Weighted clusters for the spin-1/2 Heisenberg model on the bond-decorated hyperhoneycomb lattice, J = (1, 0.4)

Spins 1/2 sit on the infinite hyperhoneycomb lattice with an extra site on every bond. Its 3D cell has ten sites (A1 to A4, B1, B2, C1 to C4), and C1(0,−1,0) is C1 shifted by (0,−1,0) cells. Each cell's twelve bonds form two symmetry classes:
class 1, J₁ = 1: A1–B1, A2–B2, A3–B1, A4–B2 (making three-site paths)
class 2, J₂ = 0.4: A1–C1, A1–C2, A2–C1(0,−1,0), A2–C2, A3–C3(0,0,1), A3–C4(−1,0,1), A4–C3, A4–C4 (making chains)
H = Σ J Sᵢ·Sⱼ counts each bond once, with ħ = 1. Bound the ground-state energy per site, e.

Bounds are rounded outwards (lower ones down, upper ones up), and a tiny safety margin can shift even round values. Unless stated otherwise, gaps and percentages come from the printed numbers.

Let c₁, c₂ be the means of ⟨S·S⟩ over each class. Then e = 0.4 c₁ + 0.32 c₂. Adding angular momenta shows 2c₁ ≥ −1 on a two-arm star (B1, A1, A3) and c₁ + 2c₂ ≥ −5/4 on a three-arm star (A1, B1, C1, C2). Multiplying by 0.12 and 0.16 and summing gives e ≥ −0.3200.

Any state bounds e from above. These repeat a unit along the given cell vectors, perhaps with commuting or disjoint gates on top, so that interval arithmetic can evaluate them on the infinite lattice.
optimized unit | repeated by | e ≤
ten unentangled spins | (1,0,0) (0,1,0) (0,0,1) | −0.18 + 10⁻⁶
ten spins with 12 commuting gates exp(−iθSᶻSᶻ), one a bond, in local axes | (1,0,0) (0,1,0) (0,0,1) | −0.2750
one 10-site cluster | (1,0,0) (0,1,0) (0,0,1) | −0.2798
two 10-site clusters joined by four 4-site gates | (1,1,0) (1,0,−1) (1,−1,0) | −0.2894

For Anderson's cluster bound, spread one cell's total couplings, 4 for c₁ and 3.2 for c₂, over the matching terms in a cluster, to make an operator W. Averaged over its symmetry copies, ⟨W⟩ = 10e in the ground state, so e ≥ λ/10 for its lowest eigenvalue λ. The weights can be tuned, and other terms added with weights that cancel over equivalent places, since neither changes that average. These are six of 47 clusters tried with tuned weights, each the best trade-off of bound and simplicity in its size range, except V, picked as a weaker contrast:
I, A1 with its three neighbours and one further site: A1, B1, A3, C1, C2
II, B1 with its two neighbours and four further sites: B1, A1, A3, C1, C2, C3(0,0,1), C4(−1,0,1)
III, a class-2 bond with its three neighbours and five further sites: A1, C1, C2, B1, A2(0,1,0), B2(0,1,0), C2(0,1,0), A3, C3(0,0,1), C4(−1,0,1)
IV, C1 with its two neighbours and ten further sites: C1, A1, A2(0,1,0), C2, C2(0,1,0), B1, B2(0,1,0), A3, A4(0,1,0), C3(0,1,0), C3(0,0,1), C4(0,1,0), C4(−1,0,1)
V, C1 with its two neighbours and ten further sites: C1, A1, A2(0,1,0), C2, C2(0,1,0), B1, B2(0,1,0), A2, A1(0,1,0), A3, A4(0,1,0), C1(0,1,0), C1(0,−1,0)
VI, C1 with its two neighbours and twelve further sites: C1, A1, A2(0,1,0), C2, C2(0,1,0), B1, B2(0,1,0), A2, A1(0,1,0), A3, A4(0,1,0), C3(0,1,0), C3(0,0,1), C4(0,1,0), C4(−1,0,1)

The table has certified lower bounds on e, with the number of free weights in brackets. The gap is from a row's best bound to the best trial state's energy, relative to that energy's magnitude, 0.2894.
cluster | sites | bonds by class | equal weights | tuned weights | added pair terms | added four-site terms | gap | seconds
I | 5 | 2+2 | −0.3336 | −0.3118 (1) | none free | none free | 7.7% | <0.1
II | 7 | 2+4 | −0.2973 | none free | none free | none free | 2.7% | <0.1
III | 10 | 3+6 | −0.3093 | −0.2968 (6) | −0.2948 (18) | −0.2944 (108) | 1.7% | 6
IV | 13 | 4+8 | −0.2960 | −0.2954 (3) | −0.2935 (9) | not run | 1.4% | 1
V | 13 | 4+8 | −0.3331 | −0.3065 (4) | −0.3037 (16) | not run | 4.9% | 2
VI | 15 | 4+10 | −0.3135 | −0.2953 (4) | −0.2931 (15) | not run | 1.3% | 16
On VI, tuned weights close 76% of the gap from −0.3135 and added pair terms 9.1%. The 10 sites of III beat the 13 of V by 0.0093.

Number the sites of IV from 1 to 13. Each row's terms share its weight evenly.
for | terms | equal weight | mean in a ground state of that W | tuned weight
c₁ | 2–6, 3–7 | 2 | −0.472 | 2.1
c₁ | 6–8, 7–9 | 2 | −0.453 | 1.9
c₂ | 1–2, 1–3 | 0.8 | −0.304 | 1.1
c₂ | 2–4, 3–5 | 0.8 | −0.365 | 0.8
c₂ | 8–11, 8–13, 9–10, 9–12 | 1.6 | −0.359 | 1.3
Equal weights let c₂ be −0.365 on 2–4 but −0.304 on the equivalent 1–2. Tuning gives these two terms the weights 0.40 and 0.55, and both means become −0.343 in a mixture of the tuned W's lowest states. For total Sᶻ = 1/2, 3/2, 5/2, 7/2, 9/2, W's lowest levels are −2.9533, −2.9533, −2.9533, −2.3655, −1.6086, and no other sector goes below the least of them. With these rounded weights, interval Cholesky factorization proves W ≥ −2.9533, so e ≥ −0.2954.

That optimum still tells apart operators that the lattice makes equivalent. Added terms equalize the sets (a) and (b) in turn, each the best of up to four tried, using two of the six further free weights.
set | added terms | mean just before its turn | weight
(a) | S·S on 1–10, 1–11, 1–12, 1–13 | 0.201 | −0.467
(a) | S·S on 4–11, 4–13, 5–10, 5–12 | 0.232 | 0.467
(b) | S·S on 1–4, 1–5 | 0.217 | −0.259
(b) | S·S on 10–12, 11–13 | 0.250 | 0.259
The five earlier weights are now 2.126, 1.874, 1.186, 0.75, 1.264. With this rounding, W ≥ −2.9352, so e ≥ −0.2936, a gain of 0.0018. With unrounded weights, the two steps bring 59% and 41% of the gain. The table's −0.2935 comes from a separate certificate, with all nine free weights tuned to seven decimals.

The best lower bound is the table's entry for VI with added pair terms, whose certificate isn't printed. So −0.2931 ≤ e ≤ −0.2894, which is 0.1094 to 0.1131 below the unentangled state's −0.18. Quantum Monte Carlo on 1440 sites at temperature 1/40 gives an uncertified −0.2910 ± 0.0001, 57% of the way from the lower bound to the upper.
uncertified mean | optimum of cluster VI | best trial state | difference × coefficient in e
c₁ | −0.4673 | −0.4664 | 0.0004
c₂ | −0.3316 | −0.3215 | 0.0032
The last column adds up to 0.0036, which differs from cluster VI's gap of 0.0037 owing to rounding.

Retuning cluster IV, without added terms, at other values of J₂ gives these bounds, beside its uncertified means:
J₂ | e ≥ | c₁ | c₂
−0.2 | −0.2286 | −0.50 | 0.19
0 | −0.2001 | −0.50 | −0.03
0.2 | −0.2438 | −0.49 | −0.30
0.6 | −0.3529 | −0.43 | −0.37
0.8 | −0.4147 | −0.40 | −0.40
1.2 | −0.5457 | −0.36 | −0.42
Used as a trial state at another J₂, the original ground state has energy e + (0.8 c₂)(J₂ − 0.4), which can't be below that row's bound. Since e ≤ −0.2894, J₂ = 0.8 gives c₂ ≥ (−0.4147 + 0.2894)/0.32 ≥ −0.392 and J₂ = 0.2 gives c₂ ≤ (−0.2438 + 0.2894)/(−0.16) ≤ −0.285.